Boundary terms in a cluster bound for the attractive Hubbard model on a chain with triangles, pentagons and three sites per cell at n = 2/3

Spin-½ electrons move on an infinite one-dimensional lattice with sites A, B and C in each cell. Each cell's bonds, with the far end's cell offset in brackets, are of five types:
  α: A–B
  β: B–C
  γ: A–C(1)
  δ: B–C(1)
  ζ: C–A(1)
Coordination numbers are 3 for A and B, and 4 for C.

  H = −Σ_bonds t T_ij + Σ_sites U d_i,

with T_ij = Σ_σ (c†_iσ c_jσ + h.c.), n_i = n_i↑ + n_i↓ and d_i = n_i↑ n_i↓. Here t = 1 and U = −1. There are n = 2/3 electrons per site, or 2 per cell, and e is the ground-state energy per site.

Take the cluster A0 B0 C0 A1 B1 C1, with sites numbered 1 to 6 in that order. Sites are named by position, so B1 is site B of cell 1. Which equalities between the means of equivalent operators raise its lower bound on e most, starting from equal weights?

Bounds are rounded outwards (lower ones down, upper ones up). Gaps and percentages come from the printed numbers.

Averaging a ground state over the lattice's symmetries keeps its energy and gives equivalent terms equal means. So if a cluster operator h has the same total coefficient, for each type of term, as one cell of H − μ Σ n_i, then 3e − 2μ = ⟨h⟩, which is at least the lowest level λ of h over all sectors of particle number and Sᶻ. Each bound has its own best μ, and a cluster's means refer to a mixture of the lowest states of h with the right density. The cluster has the bonds α 12 45, β 23 56, γ 16, δ 26, ζ 34. Equal weights give
  h = −0.5(T_12 + T_23 + T_45 + T_56) − (T_16 + T_26 + T_34) − 0.5(d_1 + d_2 + d_3 + d_4 + d_5 + d_6) − μ[0.5(n_1 + n_2 + n_3 + n_4 + n_5 + n_6)],
and e ≥ −2.0586 at μ ≈ −0.77. The largest sector has 400 states. Some of the means that should agree are (uncertified)
  d_1 0.098, d_4 0.274;
  d_2 0.088, d_5 0.008;
  T_12 1.052, T_45 0.622;
  n_1 0.580, n_4 0.997;
  n_2 0.550, n_5 0.141.

Upper bounds come from trial states. Uncorrelated sites, filled at random so as to minimize just the on-site terms, have energy −1/3. A Hartree–Fock state with no appreciable local spins and about equal densities on equivalent sites gives e ≤ −1.6341. Matrix-product states of bond dimension 16, 40 and 100 give e ≤ −1.6121, −1.6380 and −1.6437. A gap is the distance from a lower bound to −1.6437, relative to the energy −1/3 + 1.6437 ≈ 1.3104 gained over the uncorrelated sites.

If operators F and G are equivalent in the lattice, a multiple of F − G may be added to h, and the best one forces ⟨F⟩ = ⟨G⟩. We write P_ij = c†_i↑ c†_i↓ c_j↓ c_j↑ + h.c., X_ij = Σ_σ (c†_iσ c_jσ + h.c.) n_i,−σ and R_kij = c†_k↑ c†_k↓ (c_i↓ c_j↑ + c_j↓ c_i↑) + h.c. For the five types of operator whose means disagree most, among simple ones on up to three orbitals, imposing just the most violated relation gives
  T_12 − T_45, with mean 0.430: e ≥ −2.0422;
  n_4 − n_1, with mean 0.417: e ≥ −2.0338;
  n_2 − n_5, with mean 0.409: e ≥ −2.0191;
  n_3 T_12 − n_6 T_45, with mean 0.366: e ≥ −2.0534;
  n_4 n_6 − n_1 n_3, with mean 0.361: e ≥ −2.0498.
Each step below makes such trials and keeps the best, reoptimizing all coefficients. An arrow is a translation, and ~ another symmetry.
step | F | G | their sites | ⟨F⟩, ⟨G⟩ before | both after | lower bound | its rise as a share of the starting gap
1 | n_2 | n_5 | B0 → B1 | 0.550, 0.141 | 0.368 | −2.0191 | 10%
2 | n_4 | n_1 | A1 → A0 | 0.960, 0.652 | 0.800 | −2.0046 | 3.5%
3 | T_46 | T_13 | A1 C1 → A0 C0 | −0.091, −0.314 | −0.192 | −2.0014 | 0.8%
4 | X_54 | X_21 | B1 A1 → B0 A0 | 0.231, 0.192 | 0.195 | −2.0000 | 0.3%
5 | T_56 | T_23 | B1 C1 → B0 C0 | 0.346, 0.280 | 0.307 | −1.9995 | 0.1%
6 | P_56 | P_23 | B1 C1 → B0 C0 | 0.018, 0.013 | 0.015 | −1.9995 | 0%
7 | R_456 | R_123 | A1 B1 C1 → A0 B0 C0 | −0.046, −0.052 | −0.050 | −1.9995 | 0%

Steps 3, 4, 6 and 7 bring in operators that h did not contain. Rounded to three decimals, the final certificate, at μ = −1.678, adds to h
  0.644(n_2 − n_5) + 0.288(n_4 − n_1) + 0.062(T_46 − T_13) + 0.218(X_54 − X_21) + 0.039(T_56 − T_23) + 0.032(P_56 − P_23) + 0.024(R_456 − R_123).
With 0, 1, 2, … electrons the lowest levels are about 0.00, −0.96, −2.10, −2.32, −2.642, −2.46, −2.626, −1.41, −0.30, 1.43, 2.98, 5.13, 7.07. The proved minimum gives e ≥ [−2.6424 − 1.678 × 2]/3 ≥ −1.9995.

Optimizing the weights of H's terms imposes 8 relations and gives −1.9995. Whole families, with S_i the spin at i, Y_ij = Σ_σ (c†_iσ c_jσ + h.c.)(n_i,−σ − n_j,−σ)² and S_ij = ½ c†_i σ c_j + h.c. (σ being the Pauli matrices), add to that:
family | more relations | lower bound | share of that gap closed
+ the families on up to two orbitals together | 28 | −1.9994 | 0.03%
+ the families on up to three orbitals together | 47 | −1.9994 | 0.03%
The families X_ij, P_ij, R_kij, Y_ij, S_k·S_ij, T_ij, n_i d_j, d_k T_ij, d_k S_i·S_j, n_k T_ij, n_k S_i·S_j, S_i·S_j, n_i n_j, d_i d_j and n_k n_i n_j, with 47 relations in all, gain next to nothing alone and have no row. The last row took 0.3 s from a warm start, and the seven chosen relations reach 99.8% of its gain over their starting point.

The gap 0.3557 of the best bound splits among the terms of H by the difference of their uncertified means:
term | coefficient per site | mean in the bound | in the best trial state | part of the gap
d_i on A | −1/3 | 0.1826 | 0.1148 | 0.0226
d_i on B | −1/3 | 0.0416 | 0.1140 | −0.0241
d_i on C | −1/3 | 0.1946 | 0.1703 | 0.0081
T_ij on α bonds | −1/3 | 0.9864 | 1.0498 | −0.0211
T_ij on β bonds | −1/3 | 0.3059 | 0.5498 | −0.0813
T_ij on γ bonds | −1/3 | 1.6177 | 1.1900 | 0.1426
T_ij on δ bonds | −1/3 | 1.0515 | 1.1693 | −0.0393
T_ij on ζ bonds | −1/3 | 1.6178 | 0.5731 | 0.3482

Result: −1.9994 ≤ e ≤ −1.6437, a gap of 27%. The lower bound comes from adding the families on up to two orbitals together, by a separate certificate that is not shown.